An electron in a layer with a magnetic field and a Robin wall: local-energy bounds

In effective atomic units, H = −½ d²/dz² + 0.005(z − 1.5)² acts in the 1D continuum region 0 < z < 6, with ∂ψ/∂z = ½ψ at z = 0 and ψ = 0 at z = 6. A magnetic field B = 0.1 lies in the plane of the walls, and the momentum along them centres its parabola at z = 1.5. Bound E, the lowest level, from both sides.

Bounds, including intermediate ones, are rounded outwards (lower ones down, upper ones up). Gaps and shortfalls come from the printed numbers.

Since 0.01125 − 0.015z + 0.005z² ≥ 0, and the lowest level without it is at least 0.08375, E ≥ 0.08375.

Put z = 6x and write ψ = f(x). On 0 < x < 1,
  Hf = [−100f″ + (81 − 648x + 1296x²)f]/7200.
The boundary conditions are f′(0) = 3f(0) and f(1) = 0. If f > 0 inside, E lies between the extremes of the local energy e = Hf/f (Barta). For e to stay finite, f needs f″(1) = 0.

Degree 3 allows:
  f = (1 − x)(1 + 4x − 2x²) = 1 + 3x − 6x² + 2x³,
  f′ = 3 − 12x + 6x²,
  f″ = −12 + 12x,
  7200·Hf = 1281 − 1605x − 1134x² + 7938x³ − 9072x⁴ + 2592x⁵,
  e = (427 − 108x − 486x² + 2160x³ − 864x⁴)/(2400 + 9600x − 4800x²).
Expand both polynomials in x^j(1 − x)^(4 − j):
j | numerator | denominator | ratio
0 | 427 | 2400 | 0.178
1 | 1600 | 19200 | 0.083
2 | 1752 | 38400 | 0.046
3 | 2572 | 28800 | 0.089
4 | 1129 | 7200 | 0.157
The denominators are positive, so f has no other zero and e is a weighted mean of the ratios. Rows 2 and 0, rounded outwards, prove 0.045 ≤ E ≤ 0.178. Subdivision sharpens that to 0.076 ≤ E ≤ 0.178, with e least near x = 0.44.

Degree 9 does better:
  f = (1 − x)(35 + 140x + 35x² − 107x³ − 72x⁴ + 52x⁵ + 102x⁶ − 95x⁷ + 24x⁸) = 35 + 105x − 105x² − 142x³ + 35x⁴ + 124x⁵ + 50x⁶ − 197x⁷ + 119x⁸ − 24x⁹,
  f′ = 105 − 210x − 426x² + 140x³ + 620x⁴ + 300x⁵ − 1379x⁶ + 952x⁷ − 216x⁸,
  f″ = −210 − 852x + 420x² + 2480x³ + 1500x⁴ − 8274x⁵ + 6664x⁶ − 1728x⁷,
  7200·Hf = 23835 + 71025x − 73185x² − 55382x³ − 191229x⁴ + 630732x⁵ − 697342x⁶ + 285147x⁷ + 202095x⁸ − 334368x⁹ + 169776x¹⁰ − 31104x¹¹,
  e = (23835 + 94860x + 21675x² − 33707x³ − 224936x⁴ + 405796x⁵ − 291546x⁶ − 6399x⁷ + 195696x⁸ − 138672x⁹ + 31104x¹⁰)/(252000 + 1008000x + 252000x² − 770400x³ − 518400x⁴ + 374400x⁵ + 734400x⁶ − 684000x⁷ + 172800x⁸).
Expand both polynomials in x^j(1 − x)^(10 − j):
j | numerator | denominator | ratio
0 | 23835 | 252000 | 0.094583
1 | 333210 | 3528000 | 0.094447
2 | 1947990 | 20664000 | 0.094270
3 | 6414853 | 67773600 | 0.094651
4 | 13119605 | 138736800 | 0.094565
5 | 17520913 | 185709600 | 0.094346
6 | 15658609 | 165434400 | 0.094651
7 | 9249152 | 97689600 | 0.094679
8 | 3497731 | 37000800 | 0.094531
9 | 776244 | 8208000 | 0.094572
10 | 77706 | 820800 | 0.094671
Rows 2 and 7, rounded outwards, prove 0.094269 ≤ E ≤ 0.094679. Subdivision sharpens that to 0.094450 ≤ E ≤ 0.094672, with e least near x = 0.13.

The next level is Δ ≈ 0.309 higher. Polynomials fitted to flatten e about a numerical solution's energy, checked exactly, give:
degree | lower | upper | gap/Δ | seconds
5 | 0.088 | 0.101 | 0.042 | 0.007
7 | 0.09435 | 0.09468 | 0.0011 | 0.01
9 | 0.094510 | 0.094525 | 4.9e-5 | 0.02
11 | 0.09451710 | 0.09451769 | 1.9e-6 | 0.02
14 | 0.0945173918 | 0.0945173965 | 1.5e-8 | 0.03

At E ≈ 0.09452 the eigenfunction's series begins 1 + 3x − 3.00x² − 4.08x³ + 0.958x⁴ + 4.14x⁵, and f/35 begins 1 + 3x − 3x² − 4.06x³ + x⁴ + 3.54x⁵. The printed f of degree 9 has ⟨z⟩ ≈ 2.239, against 2.238 for the eigenfunction (both uncertified). Its bounds are 7.2e-4 Δ apart, while its mean energy is only 1.6e-8 Δ above E (from unrounded values). The comparison bound falls short of the best upper bound by 0.035 Δ (potential's minimum).

The lowest level of H + gz is concave in g, with slope ⟨z⟩. Local-energy bounds put it above 0.0967507 at g = 0.001, above 0.0922743 at g = −0.001 and below 0.0945174 at g = 0. The two chords give 2.2333 ≤ ⟨z⟩ ≤ 2.2431.